Raising a lower bound with T1 and T2 operators, a few at a time: 4 electrons in 4 orbitals of aminoborane with its N–H5 and N–H6 bonds stretched to 1.70 Å

Aminoborane (BH₄N, SMILES BN), with its N–H5 and N–H6 bonds stretched from 1.01 to 1.70 Å. We keep 4 electrons in 4 atom-centred combinations of RHF/def2-SVP orbitals, and freeze the other 12. They are 1 = sp(N), 2 = s(H5), 3 = s(H6), 4 = p(N).

Let a_p and b_p remove an up and a down electron from orbital p, and E_pq = a_p†a_q + b_p†b_q. Then H = Σ h_pq E_pq + ½ Σ (pq|rs) (E_pq E_rs − δ_qr E_ps) is defined by these rounded integrals, with h_pq = h_qp and (pq|rs) = (qp|rs) = (rs|pq). Any others are set to zero. That can drop small repulsion integrals. With that and the rounding, this H is only a model of the active space. Energies are in millihartree.
h11 = −2217, h22 = −1338, h33 = −1338, h44 = −1808, h12 = −128, h13 = −128, h23 = −32, h24 = −79, h34 = 79
(11|11) = 834, (11|22) = 342, (11|33) = 342, (11|44) = 675, (22|22) = 658, (22|33) = 188, (22|44) = 320, (33|33) = 658, (33|44) = 320, (44|44) = 732
(12|12) = 5, (13|13) = 5, (14|14) = 98, (24|24) = 8, (34|34) = 8
(11|12) = −14, (11|13) = −14, (11|23) = 9, (11|24) = −14, (11|34) = 14, (22|12) = −9, (22|14) = 45, (22|24) = 4, (22|34) = 8, (33|13) = −9, (33|14) = −45, (33|24) = −8, (33|34) = −4, (44|12) = −4, (44|13) = −4, (44|23) = 9, (44|24) = −21, (44|34) = 21
(12|13) = 2, (12|24) = 3, (13|34) = −3, (14|24) = 12, (14|34) = 12

E₀ is the lowest energy of this finite-basis H for N↑ = 2 up and N↓ = 2 down electrons. Write u_p = a_p†a_p and d_p = b_p†b_p for the occupations. ⟨H⟩ is linear in the moments, the expectation values of normal-ordered products, which make up the reduced density matrices (RDMs). As H is real, we can take the state to be real, so that a product and its adjoint have the same moment. We also average every state over exchanging up and down, so that ⟨d1⟩ = ⟨u1⟩ and so on. Minimizing ⟨H⟩ over all values of the moments that meet a chosen set of necessary conditions is a semidefinite program, and gives a lower bound (the variational 2-RDM method, or bootstrap).

The N-representability conditions that we impose are:
- Sum rules: ⟨(N↑ − 2)X⟩ = ⟨(N↓ − 2)X⟩ = 0, where X is 1, a_p†a_q or b_p†b_q.
- The square O†O has ⟨O†O⟩ ≥ 0 for every real combination O of the operators in a chosen basis, so that their moment matrix ⟨A†B⟩ is positive semidefinite. It has a block for each way of changing N↑ and N↓, up to exchanging them: a†a (with b†b and 1), a†b, aa, ba, a†a†, a†b†, a and a†. Complete blocks give the P (pair), Q (hole pair) and G (particle–hole) conditions.

For a cubic operator O, the three-body terms cancel in the anticommutator {O†, O} = O†O + OO†, which we take as its square. So ⟨{O†, O}⟩ ≥ 0 is one more condition on the same moments (Erdahl). Cubic operators in the basis get blocks of their own, with entries ⟨{A†, B}⟩. The blocks are a†aa (with b†ba) and b†aa, which if complete give the T2 condition, and aaa and baa, which give T1.

This H is small enough to diagonalize, so we do that first. To make a trial state, we take the main kets of the exact lowest state, and optimize and round their amplitudes. This trial state, which we don't normalize, gives an upper bound. In its kets, pq creates the singlet pair a_p†b_q† + a_q†b_p†, and pp creates a_p†b_p†.
ψ = 200|12 34⟩ + 165|11 23⟩ − 160|11 24⟩ + 160|11 34⟩ − 124|11 44⟩ + 100|14 23⟩ − 90|12 44⟩ − 90|13 44⟩ − 79|12 33⟩ − 79|13 22⟩ − 69|11 22⟩ − 69|11 33⟩ − 55|23 44⟩ + 54|14 22⟩ − 54|14 33⟩ + 53|22 34⟩ − 53|24 33⟩ − 33|22 33⟩ − 29|22 44⟩ − 29|33 44⟩
Its energy is U ≈ −5093.900, and its correlation energy, counted from the determinant of its most occupied natural orbitals, is 78. The orbitals hold 1.41, 0.84, 0.84 and 0.91 electrons. By the gap we mean U minus the lower bound, and by a gain or loss a rise or fall of the lower bound. We also use E₀ to judge our progress and decide when to stop.

We start with every linear and quadratic operator in the basis. The bound is then −5095.893.

At each step we look for single operators or small groups that would rule out the current minimizer, and shortlist them, mainly by cheap estimates that use ψ. We try each candidate by solving again, and keep the one that raises the bound most per operator. Those that we show or work through are picked afterwards: the winner, and a sample that favours large gains and violations. Choices are made before rounding, and ties or very near ties are broken arbitrarily. Gains, losses and computed bounds follow from the rounded gaps, so a very small gain or loss shows as zero. Moments, matrix entries, weights and other diagnostics are each rounded from unrounded values, so they can disagree in the last digits, or show as zero when small. Numbers are computed in floating point unless they are called proved. Proved bounds are rounded outwards, and the windows between them come from the printed numbers, as do percentages. By the minimizer we mean the optimal moments, taken near their analytic centre if they aren't unique.

The dual solution is a certificate: it writes ⟨H⟩ as the bound plus nonnegative terms, such as weighted squares. A term's slack is its value in ψ, so the slacks add up to the gap and show where the bound, or ψ, falls short. In a tight certificate, an operator's square can therefore have a large weight only if the operator nearly annihilates ψ. A certificate's split into squares isn't unique, so squares that we quote in different places can come from different splits.

Step 1. The gap is 1.993. We try 2 candidates.
Slack in each block or other part of the certificate, leaving out any that rounds to zero: a†a 1.06, a†b 0.19, ba 0.37, a†b† 0.37.
Terms with most slack, taking at most one from each block: the square of u2 − u3 + d2 − d3 + … with weight 105 has 0.42; the square of b2a2 − b3a3 − 0.27 b2a1 + 0.27 b3a1 + … with weight 76 has 0.19.
Gains from some candidates: b2†a3a2, b3†a3a2, b4†a2a1, b4†a3a1 and b4†a3a2 → 0.078; b2a4a1, b3a4a1, b4a4a1, b4a4a2 and b4a4a3 → 0.078.
A larger group can help where its members can't. So when progress is slow, we may also add many of a block's operators at once, and repeatedly drop those that the certificate needs least. Of the groups along the way that are small enough for one step (never over 14) and keep over 15% of the gain that the pruning starts with, we take the one that gains most per operator. Blocks that are hardly violated or lack fewer than four operators are left out. A dash means that the operators added gain too little to be worth pruning, or that pruning left no such group. In block a†aa the pruning starts from only 64 of the missing operators.
block | lowest eigenvalue if complete | missing operators | gain from all | group left by pruning | its gain | per operator
a†aa | −0.0072 | 88 | 1.988 | – | – | –
b†aa | −0.0044 | 24 | 1.844 | b1†a2a1, b1†a3a1, b1†a4a1, b1†a3a2, b1†a4a3, b2†a3a1, b2†a4a1, b2†a4a3, b3†a2a1, b3†a4a1, b3†a4a2, b4†a2a1, b4†a3a2, b4†a4a3 | 1.508 | 0.108
baa | −0.0044 | 24 | 1.844 | b1a2a1, b2a2a1, b4a2a1, b3a3a1, b1a4a1, b4a4a1, b1a3a2, b2a3a2, b3a3a2, b1a4a2, b2a4a2, b1a4a3, b3a4a3, b4a4a3 | 1.508 | 0.108
We keep b1a2a1, b2a2a1, b4a2a1, b3a3a1, b1a4a1, b4a4a1, b1a3a2, b2a3a2, b3a3a2, b1a4a2, b2a4a2, b1a4a3, b3a4a3 and b4a4a3.

If a square averages to −v at the minimizer, forcing it up to zero should raise the bound by about kv²/2, where k is its stiffness. A new operator often gains more than that, since it allows other squares too. One extra solve gives the stiffness of every square: 1/k = gᵀ(∇²Φ)⁻¹g, where g is the gradient of that average with respect to the independent moments, and Φ = −μ Σ log det is the interior-point solver's barrier, summed over the blocks and scalar inequalities, at the central path's point with μ = gap/200.

Step 2. The gap is 0.485. We try 13 candidates, and show 8.
Slack by part: a†a 0.296, a†b 0.051, aa 0.002, ba 0.018, a†a† 0.002, a†b† 0.082, baa 0.034.
add | lowest eigenvector of the enlarged matrix | eigenvalue −v | eigenvector's square in ψ | k | kv²/2 | gain
b3a2a1 | 0.5 b3a2a1 + 0.4 b2a4a2 − 0.3 b1a2a1 + 0.3 b3a3a1 + … | −0.00041 | 0.000052 | 130000 | 0.011 | 0.018
b1a3a1 | 0.5 b1a3a1 − 0.4 b4a4a1 − 0.4 b3a4a3 + 0.3 b1a4a2 + … | −0.0011 | 0.00007 | 250000 | 0.15 | 0.158
b2a3a1 | 0.5 b2a4a2 + 0.5 b2a3a1 + 0.4 b4a2a1 − 0.3 b4a4a1 + … | −0.00081 | 0.000067 | 91000 | 0.030 | 0.044
b4a3a1 | 0.5 b4a3a1 + 0.3 b4a4a3 − 0.3 b3a4a3 + 0.3 b4a2a1 + … | −0.00064 | 0.000007 | 280000 | 0.057 | 0.071
b3a4a1 | 0.5 b3a4a1 + 0.4 b4a2a1 − 0.4 b1a4a3 + 0.3 b4a4a1 + … | −0.0014 | 0.00001 | 48000 | 0.047 | 0.093
b4a3a2 | 0.4 b3a4a3 + 0.4 b1a2a1 + 0.4 b3a3a2 − 0.3 b4a3a2 + … | −0.0015 | 0.00005 | 72000 | 0.081 | 0.128
b4a4a2 | 0.7 b4a4a2 − 0.3 b4a2a1 + 0.3 b4a4a1 − 0.3 b1a2a1 + … | −0.00073 | 0.000033 | 110000 | 0.029 | 0.104
b2a4a3 | 0.5 b2a4a3 + 0.4 b3a4a3 + 0.4 b1a2a1 − 0.4 b4a2a1 + … | −0.00033 | 0.000027 | 130000 | 0.007 | 0.013
We keep b1a3a1, which takes three electrons from sp(N) and s(H6).

Step 3. The gap is 0.327. We try 9 candidates.
Terms with most slack: the square of u3 + d3 + 0.81 u2 − 1.84 + … with weight 151 has 0.12; the square of a1†b1† + 0.39 a2†b2† + 0.34 a1†b2† + 0.34 a2†b1† + … with weight 255 has 0.05.
As a check, we then solve for each operator not yet in block baa, with these gains: b3a2a1 → 0.008; b2a3a1 → 0.017; b4a3a1 → 0.053; b2a4a1 → 0.022; b3a4a1 → 0.104; b4a3a2 → 0.100; b3a4a2 → 0.026; b4a4a2 → 0.038; b2a4a3 → 0.021.
The best of these is also the best of our candidates. We keep b3a4a1, which takes three electrons from sp(N), s(H6) and p(N).

Step 4. The gap is 0.223. We try 15 candidates, and show 7.
Terms with most slack: the square of u2 + d2 + 0.93 u3 − 1.95 + … with weight 117 has 0.11; the square of a1†b4† + a4†b1† + 0.73 a2†b2† − 0.6 a3†b3† + … with weight 35 has 0.022.
add | eigenvector | −v | in ψ | k | kv²/2 | gain
b2a3a1 | 0.5 b3a4a3 + 0.4 b3a4a1 − 0.4 b2a3a1 + 0.3 b4a4a3 + … | −0.00012 | 0.000006 | 220000 | 0.002 | 0.005
b4a3a1 | 0.7 b4a3a1 + 0.5 b4a2a1 − 0.3 b2a3a2 − 0.2 b1a4a3 + … | −0.00036 | 0.000015 | 200000 | 0.013 | 0.020
b2a4a1 | 0.5 b3a4a1 + 0.4 b2a4a1 − 0.3 b1a4a2 + 0.3 b2a4a2 + … | −0.00035 | 0.000003 | 230000 | 0.014 | 0.018
b2a4a1, b4a4a2 | 0.5 b4a4a2 − 0.5 b2a4a1 + 0.3 b4a4a1 − 0.3 b2a2a1 + … | −0.00054 | 0.000002 | 170000 | 0.025 | 0.049
b2a4a1, b4a4a2, b2a4a3 | 0.5 b2a4a1 − 0.4 b4a4a2 − 0.3 b4a4a1 + 0.3 b2a2a1 + … | −0.00059 | 0.000004 | 120000 | 0.021 | 0.051
b4a3a2 | 0.4 b2a3a2 − 0.4 b1a2a1 + 0.4 b1a4a3 + 0.3 b4a3a2 + … | −0.00033 | 0.000007 | 280000 | 0.015 | 0.028
b4a4a2 | 0.5 b4a4a2 − 0.4 b4a2a1 + 0.4 b4a4a3 + 0.4 b4a4a1 + … | −0.00026 | 0.000011 | 370000 | 0.013 | 0.026
We keep b4a3a2, which takes three electrons from s(H5), s(H6) and p(N).

Step 5. The gap is 0.195. We try 7 candidates, and show 5.
add | eigenvector | −v | in ψ | k | kv²/2 | gain
b3a2a1 | 0.5 b3a2a1 − 0.5 b1a3a1 + 0.4 b1a3a2 + 0.2 b4a2a1 + … | −0.00022 | 0.000002 | 230000 | 0.006 | 0.014
b2a3a1 | 0.6 b2a3a1 − 0.3 b4a3a2 − 0.3 b3a4a3 − 0.3 b2a3a2 + … | −0.00023 | 0.000005 | 200000 | 0.005 | 0.018
b4a3a1 | 0.7 b4a3a1 − 0.3 b1a4a3 − 0.3 b2a3a2 − 0.2 b3a4a1 + … | −0.00021 | 0.000007 | 310000 | 0.007 | 0.023
b3a4a2 | 0.6 b3a4a2 − 0.5 b1a4a3 − 0.3 b4a3a2 − 0.2 b2a3a2 + … | −0.00027 | 0.000008 | 170000 | 0.006 | 0.010
b4a4a2 | 0.5 b4a4a2 − 0.4 b4a2a1 − 0.4 b1a4a3 − 0.3 b2a2a1 + … | −0.00017 | 0.000003 | 720000 | 0.010 | 0.016
We keep b4a3a1, which takes three electrons from sp(N), s(H6) and p(N). To see why b4a3a1 and b4a2a1 go together, note that b4a3a1|11 34⟩ = b4a2a1|11 24⟩. These kets have amplitudes 160 and −160 in ψ, so they cancel in b4a3a1 + b4a2a1. Its square averages to 0.022 in ψ, against 0.14 for b4a3a1 alone. The new certificate has b4a3a1 in the square of b1a4a3 − 0.77 b4a3a1 − 0.62 b2a4a2 − 0.54 b1a2a1 + …, with weight 98.

Step 6. The gap is 0.172. We try 7 candidates.
Slack by part: a†a 0.111, a†b 0.031, aa 0.001, ba 0.006, a†a† 0.001, a†b† 0.014, baa 0.008.
add | eigenvector | −v | in ψ | k | kv²/2 | gain
b3a2a1 | 0.6 b1a3a1 − 0.5 b3a2a1 − 0.4 b1a3a2 − 0.2 b2a3a2 + … | −0.00020 | 0.000004 | 110000 | 0.002 | 0.007
b2a3a1 | 0.5 b2a3a1 − 0.4 b2a3a2 − 0.4 b1a4a3 − 0.3 b4a3a2 + … | −0.000093 | 0.0000037 | 290000 | 0.001 | 0.007
b2a3a1, b3a4a2, b2a4a3 | 0.5 b2a4a3 + 0.4 b3a4a2 − 0.4 b2a3a2 + 0.3 b2a3a1 + … | −0.00029 | 0.000004 | 53000 | 0.002 | 0.017
b2a4a1 | 0.4 b1a2a1 − 0.4 b2a2a1 − 0.4 b2a4a1 + 0.4 b1a4a3 + … | −0.000082 | 0.0000058 | 1800000 | 0.006 | 0.008
b3a4a2 | 0.6 b1a4a3 − 0.5 b3a4a2 + 0.3 b2a3a2 + 0.3 b4a3a2 + … | −0.00017 | 0.000002 | 93000 | 0.001 | 0.003
b4a4a2 | 0.5 b4a4a2 + 0.4 b4a4a1 − 0.4 b4a2a1 − 0.4 b2a2a1 + … | −0.00012 | 0.000005 | 1300000 | 0.009 | 0.014
b2a4a3 | 0.5 b2a4a3 − 0.4 b3a4a1 + 0.3 b1a3a2 + 0.3 b1a4a3 + … | −0.00016 | 0.000001 | 140000 | 0.002 | 0.006
We keep b4a4a2, which takes three electrons from s(H5) and p(N).

Step 7. The gap is 0.158. We try 5 candidates.
Terms with most slack: the square of u3 + d3 + 0.99 u2 − 2.05 + … with weight 104 has 0.083; the square of a1†b3 + 0.8 a1†b4 − 0.64 a1†b2 − 0.61 a4†b3 + … with weight 101 has 0.028.
add | eigenvector | −v | in ψ | k | kv²/2 | gain
b3a2a1 | 0.6 b1a3a1 − 0.5 b3a2a1 − 0.4 b1a3a2 − 0.3 b2a3a2 + … | −0.00016 | 0.000004 | 84000 | 0.001 | 0.006
b2a3a1 | 0.4 b3a3a1 + 0.4 b2a3a1 − 0.3 b4a2a1 + 0.3 b3a3a2 + … | −0.000059 | 0.0000015 | 110000 | <0.001 | 0.003
b2a4a1 | 0.5 b2a4a1 − 0.5 b4a4a2 − 0.5 b1a2a1 + 0.2 b1a4a2 + … | −0.00011 | 0.000001 | 330000 | 0.002 | 0.005
b3a4a2 | 0.6 b1a4a3 − 0.5 b3a4a2 + 0.3 b4a3a2 + 0.3 b2a3a2 + … | −0.00012 | 0.000002 | 110000 | 0.001 | 0.002
b2a4a3 | 0.6 b2a4a3 − 0.4 b3a4a1 + 0.3 b1a3a2 + 0.3 b1a4a3 + … | −0.00015 | 0.000003 | 100000 | 0.001 | 0.003
We keep b3a2a1, which takes three electrons from sp(N), s(H5) and s(H6). Note that (b3a2a1)†|14 23⟩ = −(b1a3a2)†|12 34⟩. These kets have amplitudes 100 and 200 in ψ, so they cancel in the adjoint of b3a2a1 + 0.5 b1a3a2. Its square averages to 0.10 in ψ, against 0.17 for b3a2a1 alone. The new certificate has b3a2a1 in the square of b4a4a1 − 0.74 b4a2a1 − 0.68 b3a2a1 − 0.56 b2a2a1 − 0.55 b3a3a1 − 0.51 b1a3a2 + …, with weight 62, and its cross terms with b3a2a1 supply −94 of the coefficient −128 of ⟨a2†a3⟩ in ⟨H⟩.

With 20 operators added, the bound is −5094.052 and the gap is 0.152. We stop here, after trying two more steps and undoing them, because they gain little per operator. The first one's best candidate, b2a4a1, would gain only 0.002. Adding many operators at once and pruning them gives no better small group.

To judge what completing one block would gain, we can add up kv²/2 over the negative eigenvectors that it would have at the last minimizer:
block | lowest eigenvalue | Σ kv²/2 | gain
a†aa | −0.00037 | 0.073 | 0.147
b†aa | −0.000063 | 0.001 | 0.003
aaa | 0 | 0 | 0.000
baa | −0.000063 | 0.001 | 0.003
Completing every cubic block would leave a gap of 0.005.

To see which of the first 6 choices still matter, we take each out of the final basis in turn:
operators | gain when added | loss if removed now
b1a2a1, b2a2a1, b4a2a1, b3a3a1, b1a4a1, b4a4a1, b1a3a2, b2a3a2, b3a3a2, b1a4a2, b2a4a2, b1a4a3, b3a4a3, b4a4a3 | 1.508 | 1.841
b1a3a1 | 0.158 | 0.030
b3a4a1 | 0.104 | 0.009
b4a3a2 | 0.028 | 0.014
b4a3a1 | 0.023 | 0.017
b4a4a2 | 0.014 | 0.013

The sum-of-squares certificate for the conditions that we chose, rounded to rational numbers and verified in exact arithmetic, proves E₀ ≥ −5094.052. These are some of its main squares:
weight | operator | slack
240 | b3a4a3 + 0.53 b3a3a1 − 0.46 b2a2a1 + 0.4 b1a4a3 + … | 0.001
203 | b2a4a2 − 0.64 b2a2a1 + 0.58 b1a4a2 + 0.48 b3a3a1 + … | 0.001
167 | b4a4a1 − 0.71 b3a3a1 − 0.56 b2a2a1 + 0.52 b2a3a2 + … | 0.003
66 | b1a4a3 − 0.95 b4a3a1 + 0.62 b2a3a2 − 0.28 b4a2a1 + … | 0.0005
59 | b4a2a1 − 0.69 b1a3a1 + 0.54 b3a2a1 − 0.49 b1a4a2 + … | 0.0002
34 | b1a2a1 + 0.95 b2a2a1 − 0.91 b3a3a1 − 0.88 b1a3a1 + … | 0.0004
Note that (b2a2a1)†|13 44⟩ = −(b2a4a2)†|11 34⟩. These kets have amplitudes −90 and 160 in ψ, so they cancel in the adjoint of b2a2a1 − 0.56 b2a4a2. Its square averages to 0.014 in ψ, against 0.066 for b2a2a1 alone.
Note that b1a4a2|12 44⟩ = b1a3a1|11 34⟩. These kets have amplitudes −90 and 160 in ψ, so they cancel in b1a4a2 + 0.56 b1a3a1. Its square averages to 0.039 in ψ, against 0.10 for b1a4a2 alone.

With the trial state, we have proved −5094.052 ≤ E₀ ≤ −5093.899, a window of 0.153, or 0.20% of ψ's correlation energy. Our earlier diagonalization gave E₀ ≈ −5093.905, so the lower bound is off by 0.147 and the upper by 0.006.